The lowest band of a two-dimensional electron in a stepped magnetic field

H = −∂²/∂x² + (−i∂/∂y − A(x))² acts in the continuum plane. The field B = A′ is 1 for x < 0, 0 for 0 < x < 1, 2 for 1 < x < 2 and 1 for x > 2, and A(0) = 0. Enclose E, the bottom of the spectrum.

Bounds are rounded outwards (lower ones down, upper ones up), and the least values of G and the parabolas' minima are rounded down. Gaps come from the printed numbers.

Here A = x, 0, 2x − 2 and x in turn. For ψ = e^(iky)f(x), the potential for f is (A − k)², with lowest level E(k). The commutator of the two velocities gives H ≥ B ≥ 0. Keeping some kinetic energy, H ≥ −0.4375∂²/∂x² + 0.75B, a potential with steps 0.75, 0, 1.5 and 0.75 whose spectrum starts above 0.643.

From above, take f = 4 − x² on −2 < x < 2, and 0 elsewhere.
x | ∫f² | ∫f′² | ∫Af² | ∫A²f²
−2 to 0 | 256/15 | 32/3 | −32/3 | 1024/105
0 to 1 | 203/15 | 4/3 | 0 | 0
1 to 2 | 53/15 | 28/3 | 29/15 | 172/105
The best k is ⟨A⟩ ≈ −0.2559, with energy 0.6250 + 0.3337 − 0.0655, so E ≤ 0.894.

At k = −0.2, for any continuous F, expanding ∫(f′ + Ff)² ≥ 0 bounds E(k) by the least of G = F′ − F² + (A + 0.2)².
x | F | G | least
below −1.5 | −0.03 + 0.9x | 0.9391 + 0.454x + 0.19x² | 0.685
−1.5 to −1.25 | 0.92x | 0.96 + 0.4x + 0.1536x² | 0.699
−1.25 to −1 | −0.05 + 0.88x | 0.9175 + 0.488x + 0.2256x² | 0.653
−1 to −0.75 | −0.05 + 0.88x | 0.9175 + 0.488x + 0.2256x² | 0.655
−0.75 to −0.5 | −0.05 + 0.88x | 0.9175 + 0.488x + 0.2256x² | 0.678
−0.5 to −0.25 | −0.07 + 0.84x | 0.8751 + 0.5176x + 0.2944x² | 0.689
−0.25 to 0 | −0.09 + 0.76x | 0.7919 + 0.5368x + 0.4224x² | 0.684
0 to 0.25 | −0.09 + 0.64x | 0.6719 + 0.1152x − 0.4096x² | 0.671
0.25 to 0.5 | −0.1 + 0.68x | 0.71 + 0.136x − 0.4624x² | 0.662
0.5 to 0.75 | −0.18 + 0.84x | 0.8476 + 0.3024x − 0.7056x² | 0.677
0.75 to 1 | −0.42 + 1.16x | 1.0236 + 0.9744x − 1.3456x² | 0.652
1 to 1.25 | −0.58 + 1.32x | 4.2236 − 5.6688x + 2.2576x² | 0.665
1.25 to 1.5 | −0.58 + 1.32x | 4.2236 − 5.6688x + 2.2576x² | 0.665
1.5 to 1.75 | −0.4 + 1.2x | 4.28 − 6.24x + 2.56x² | 0.680
1.75 to 2 | 0.51 + 0.68x | 3.6599 − 7.8936x + 3.5376x² | 0.680
above 2 | −0.13 + x | 1.0231 + 0.66x | 2.343
So E(−0.2) ≥ 0.652, against an uncertified estimate of 0.733.

Outside −2.5 ≤ k ≤ 4.5, |A − k| ≥ 2.5 for 0 ≤ x ≤ 2. Any zero of A − k then has 2.5 magnetic lengths of uniform field on each side. Cut out with Neumann ends, that oscillator starts above 0.98|B|, and the potential is higher everywhere else, so E(k) ≥ 0.98. In between, E(k) − k² is a minimum of functions linear in k, so it's concave and lies above its chords. Fine step potentials bound E(k) at each node:
k | E(k) ≥ | parabola below E back to the last node (rounded) | its minimum
−2.5 | 0.999 | – | –
−1.6 | 0.984 | k² + 4.0833k + 4.9573 | 0.788 at −2.04
−0.8 | 0.846 | k² + 2.2275k + 1.9880 | 0.747 at −1.11
−0.4 | 0.749 | k² + 0.9575k + 0.9720 | 0.742 at −0.48
−0.3 | 0.737 | k² + 0.5800k + 0.8210 | 0.737 at −0.3
−0.17 | 0.733 | k² + 0.4392k + 0.7788 | 0.730 at −0.22
0 | 0.750 | k² + 0.2700k + 0.7500 | 0.731 at −0.14
0.2 | 0.807 | k² + 0.0850k + 0.7500 | 0.750 at 0
1 | 1.301 | k² − 0.5825k + 0.8835 | 0.798 at 0.29
2 | 1.327 | k² − 2.9740k + 3.2750 | 1.063 at 1.49
2.8 | 1.091 | k² − 5.0950k + 7.5170 | 1.027 at 2.55
3.7 | 1.006 | k² − 6.5944k + 11.7154 | 0.843 at 3.30
4.5 | 1.000 | k² − 8.20750k + 17.68375 | 0.842 at 4.10
The weakest stretch, −0.3 to −0.17, gives E ≥ 0.730.

Finite elements at k = −0.197 give E ≤ 0.732854. Adding nodes where the bound is weakest, with each E(k) bounded to five places:
nodes | weakest k | lower | gap/max abs(B) | seconds
2 | 1.00 | −12 | 6.4 | 1
4 | 2.79 | −2.0 | 1.4 | 2
7 | 3.68 | 0.32 | 0.21 | 3
11 | −0.44 | 0.717 | 0.0079 | 4
16 | −0.19 | 0.73271 | 7.2e-5 | 6
17 | −0.20 | 0.732789 | 3.3e-5 | 6
With 17 nodes, the parabolas stay above the unrounded upper bound outside [−0.22, −0.17], so any minimizing k lies there.

At k = −0.197, ⟨x⟩ ≈ 0.08, ⟨(A − k)²⟩ ≈ 0.281 and E″ ≈ 0.88, and the regions hold 0.4556, 0.4336, 0.1081 and 0.0027 of the state (uncertified). The band dips at least 0.267 below the bulk Landau level 1.